Order of two Bloch levels at Γ in an orthorhombic lattice with space group Pnn2

A particle in the infinite continuum has H = −∇² + V, with

V = −0.2 C₁ − 0.3 C₂ − 0.3 C₃ − 0.4 C₄
C₁ = cos x cos z
C₂ = cos x sin z
C₃ = cos y sin z
C₄ = sin x sin y cos z

The coordinates are the phases bᵢ·r of the cell's reciprocal basis, so ∇² = ∂x² + 1.5∂y² + 2∂z², with energies in units of ħ²b₁²/2m. Reciprocal vectors G = (h, j, l) have integer entries, and |G|² = h² + 1.5j² + 2l².

At Bloch vector k = (0, 0, 0), sector A is even under (x, y, z) → (−x, −y, z), and odd under (−x + π, y + π, z + π). Sector B is even under (−x + π, y + π, z + π), and odd under (x + π, −y + π, z + π). Bound their lowest levels, E_A and E_B, and Δ = E_B − E_A.

Bounds are rounded outwards (lower ones down, upper ones up). Percentages and bounds on Δ come from the printed numbers.

Term by term V ≥ −(0.2×1 + 0.3×1 + 0.3×1 + 0.4×1) = −1.2, and subdividing the cell proves V ≥ v = −0.633.

Sector A has symmetrized waves of kinetic energy 1, 1.5, 2, …, of which twelve are needed.

function | kinetic energy t | mean square
f₁ = cos x | 1 | 1/2
f₂ = cos y | 1.5 | 1/2
f₃ = cos z | 2 | 1/2
f₄ = sin z | 2 | 1/2
f₅ = cos x cos y sin z | 4.5 | 1/8
f₆ = cos 2x cos z | 6 | 1/4
f₇ = cos 2x sin z | 6 | 1/4
f₈ = sin 2x sin y cos z | 7.5 | 1/8
f₉ = cos x cos 2z | 9 | 1/4
f₁₀ = cos x sin 2z | 9 | 1/4
f₁₁ = cos y cos 2z | 9.5 | 1/4
f₁₂ = sin x sin y sin 2z | 10.5 | 1/8

C₁f₁ = (1/2) f₃ + (1/2) f₆
C₂f₁ = (1/2) f₄ + (1/2) f₇
C₃f₁ = f₅
C₄f₁ = (1/2) f₈
Vf₁ = −0.1 f₃ − 0.15 f₄ − 0.3 f₅ − 0.1 f₆ − 0.15 f₇ − 0.2 f₈
C₁f₄ = (1/2) f₁₀
C₂f₄ = (1/2) f₁ − (1/2) f₉
C₃f₄ = (1/2) f₂ − (1/2) f₁₁
C₄f₄ = (1/2) f₁₂
Vf₄ = −0.15 f₁ − 0.15 f₂ + 0.15 f₉ − 0.1 f₁₀ + 0.15 f₁₁ − 0.2 f₁₂

So f₁ has energy θ = 1, and squared couplings (after normalization) w₃ = 0.1² = 0.01, w₄ = 0.15² = 0.0225, w₅ = 0.3²/4 = 0.0225, w₆ = 0.1²/2 = 0.005, w₇ = 0.15²/2 = 0.01125 and w₈ = 0.2²/4 = 0.01. Orthogonal to f₁ and f₄, H ≥ t + v ≥ 1.5 − 0.633 = 0.867. So E = 0.843 is a lower bound if the Schur complement of H − E on f₁ and f₄ is nonnegative. Each other function lowers that by at most the product of its couplings over t + v − E, which leaves 1/2 × [[a, b], [b, c]], with
a = 0.157 − 0.01/0.524 − 0.0225/3.024 − 0.01625/4.524 − 0.01/6.024 ≥ 0.1252
c = 1.157 − 0.0225/0.024 − 0.01625/7.524 − 0.01125/8.024 − 0.01/9.024 ≥ 0.2148
b = −0.15
As a > 0 and ac ≥ b², E_A ≥ 0.843. From above, f₁ + u f₄ has energy (1 − 0.3 u + 2 u²)/(1 + u²), and u = 0.15 gives E_A ≤ 0.978.

Sector B starts at t = 1, 2.5, 3.5, …, of which 13 are needed.

function | t | mean square
g₁ = sin x | 1 | 1/2
g₂ = cos x sin y | 2.5 | 1/4
g₃ = sin y cos z | 3.5 | 1/4
g₄ = sin x cos y sin z | 4.5 | 1/8
g₅ = sin 2x sin z | 6 | 1/4
g₆ = sin 2x cos z | 6 | 1/4
g₇ = sin x cos 2y | 7 | 1/4
g₈ = cos 2x sin y cos z | 7.5 | 1/8
g₉ = sin x cos 2z | 9 | 1/4
g₁₀ = cos x sin y sin 2z | 10.5 | 1/8
g₁₁ = cos x sin y cos 2z | 10.5 | 1/8
g₁₂ = sin 2y sin 2z | 14 | 1/4
g₁₃ = sin x cos 2y cos 2z | 15 | 1/8

C₁g₁ = (1/2) g₆
C₂g₁ = (1/2) g₅
C₃g₁ = g₄
C₄g₁ = (1/2) g₃ − (1/2) g₈
Vg₁ = −0.2 g₃ − 0.3 g₄ − 0.15 g₅ − 0.1 g₆ + 0.2 g₈
C₁g₃ = (1/2) g₂ + (1/2) g₁₁
C₂g₃ = (1/2) g₁₀
C₃g₃ = (1/4) g₁₂
C₄g₃ = (1/4) g₁ − (1/4) g₇ + (1/4) g₉ − (1/4) g₁₃
Vg₃ = −0.1 g₁ − 0.1 g₂ + 0.1 g₇ − 0.1 g₉ − 0.15 g₁₀ − 0.1 g₁₁ − 0.075 g₁₂ + 0.1 g₁₃

Here θ = 1, and w₃ = 0.2²/2 = 0.02, w₄ = 0.3²/4 = 0.0225, w₅ = 0.15²/2 = 0.01125, w₆ = 0.1²/2 = 0.005 and w₈ = 0.2²/4 = 0.01. Keeping g₁ and g₃, with E = 0.9788 below 2.5 − 0.633:
a = 0.0212 − 0.0225/2.8882 − 0.01625/4.3882 − 0.01/5.8882 ≥ 0.008
c = 1.2606 − 0.005/0.8882 − 0.005/5.3882 − 0.005/7.3882 − 0.008125/8.8882 − 0.0028125/12.3882 − 0.0025/13.3882 ≥ 1.25203
b = −0.1
As a > 0 and ac ≥ b², E_B ≥ 0.9788. From above, g₁ + u g₃ has energy (1 − 0.2 u + 1.75 u²)/(1 + 0.5 u²), and u = 0.08 gives E_B ≤ 0.9921.

So far 0.0008 ≤ Δ ≤ 0.1491, which already puts A lower. Now let P project on a sector's n functions of least kinetic energy, listed above or not. Ritz's upper bound ignores the rest. Schur's lower bound keeps the couplings to them, but lowers V to −0.633 among them. Aronszajn's lowers W = V + 0.633 ≥ 0 to WP(PWP)⁻¹PW, and also bounds the second level, which Temple's inequality needs.

sector | n | Ritz (upper) | Schur | Aronszajn | Temple | (upper − best lower)/splitting | time
A | 1 | 1.00 | 0.86 | 0.86 | no bound | 562% | 5 ms
A | 4 | 0.968 | 0.953 | 0.954 | 0.862 | 56% | 3 ms
A | 10 | 0.9577 | 0.9557 | 0.9557 | 0.9342 | 8.0% | 5 ms
A | 22 | 0.955953 | 0.955911 | 0.955911 | 0.955143 | 0.17% | 7 ms
A | 51 | 0.95591448 | 0.95591381 | 0.95591381 | 0.95589122 | 0.0027% | 12 ms
A | 120 | 0.95591384 | 0.95591383 | 0.95591383 | 0.95591382 | 4.0×10⁻⁵% | 37 ms
B | 1 | 1.000 | 0.976 | 0.977 | 0.920 | 92% | 5 ms
B | 4 | 0.993 | 0.978 | 0.979 | 0.958 | 56% | 5 ms
B | 10 | 0.9824 | 0.9806 | 0.9806 | 0.9755 | 7.2% | 5 ms
B | 22 | 0.980851 | 0.980835 | 0.980836 | 0.980722 | 0.060% | 7 ms
B | 50 | 0.98083665 | 0.98083661 | 0.98083661 | 0.98083618 | 0.00016% | 13 ms

Hence 0.02492277 ≤ Δ ≤ 0.02492282, and A is lower. Among all the levels at this k (uncertified), E_A is band 2 and E_B is band 3.

First-order perturbation theory gives Δ = 0, missing the splitting. Second order gives 1 − 0.0325/1 − 0.0225/3.5 − 0.01625/5 − 0.01/6.5 ≈ 0.956283 for A, which is provably too high, by about 1.5% of |Δ|. For B it gives 1 − 0.02/2.5 − 0.0225/3.5 − 0.01625/5 − 0.01/6.5 ≈ 0.980783, which is provably too low, by about 0.22% of |Δ|.

Against E_B ≈ 0.980837, at n = 10 the Ritz value, 0.982376, is 0.001539 too high and the Schur bound, 0.980671, is 0.000166 too low. The omitted part of the state has mean kinetic energy 7.5 and mean potential −0.005 (uncertified), where the bound assumes −0.633. Giving every omitted function the least of their kinetic energies, 7, makes the Schur bound 0.980492, which multiplies its error by 2.1. Using the floor −1.2 instead makes the Schur bound 0.980491, which multiplies its error by 2.1.